Counting the bound states of a sech-type well in four-dimensional hyperbolic space

A particle in four-dimensional hyperbolic space of curvature −1 has H = −∇² + V with V = −12 sech²r + 2 sech⁴r (ħ²/2m = 1), where r is the distance from a fixed point. How many levels E₀ < E₁ < … lie below the continuum among radial states? Also enclose the highest of them.

Bounds are rounded outwards (lower ones down, upper ones up). Gaps and percentages come from the rounded numbers as printed.

All levels below are those among radial states. Here ∇²ψ = ψ″ + 3ψ′ coth r, with weight sinh³r. Put y = sech²r ∈ (0, 1], so that y′ = −2y tanh r, tanh²r = 1 − y and V = 2y² − 12y. The continuum starts at 9/4, which is also the min–max value of any level that doesn't exist.

The Pöschl–Teller potential V₀ = −12y has levels eₙ = 9/4 − (3/2 − 2n)² for n < 3/4, and a continuum from 9/4. Since
  V − V₀ = 2y² ≥ 0
min–max gives E₁ ≥ 9/4. So there is at most one level among radial states.

The state ψ = (sech r)^a has ⟨yⁿ⁺¹⟩/⟨yⁿ⟩ = (2a + 2n − 3)/(2a + 2n + 1), and kinetic energy 4a²/(2a + 1). So ⟨H⟩ = 4a²/(2a + 1) − 12(2a − 3)/(2a + 1) + 2(2a − 1)(2a − 3)/((2a + 1)(2a + 3)), which has a minimum near a = 2.78, and a = 8/3 gives E₀ ≤ 256/57 − 84/19 + 182/475 = 34/75 < 0.454. That is below 9/4, so the count among radial states is exactly one.

For real W(r), integrating ‖ψ′ + Wψ‖² by parts gives H = A†A + U, with A = d/dr + W and U = V + div W − W², where div W = W′ + 3W coth r. As A†A ≥ 0, E₀ ≥ inf U, and a number lies under U if the difference can be written with no negative term. With W = a tanh r, U = 3a − a² + (a² + a − 12)y + 2y², and inf U is largest near a = 2.77. For W = (11/4) tanh r,
  div W = 33/4 + 11y/4 and W² = 121/16 − 121y/16
  U = 11/16 − 27y/16 + 2y²
  U − 13/40 = 29/80 − 27y/16 + 2y² = 2(y − 27/64)² + 67/10240 ≥ 0
so E₀ ≥ 13/40 = 0.325.

So 0.325 ≤ E₀ ≤ 0.454, a gap of 7.1% of its binding energy (1.81). Numerically (uncertified) E₀ ≈ 0.4440. On the same scale the lower bound misses it by 6.6%, and the upper by 0.55%.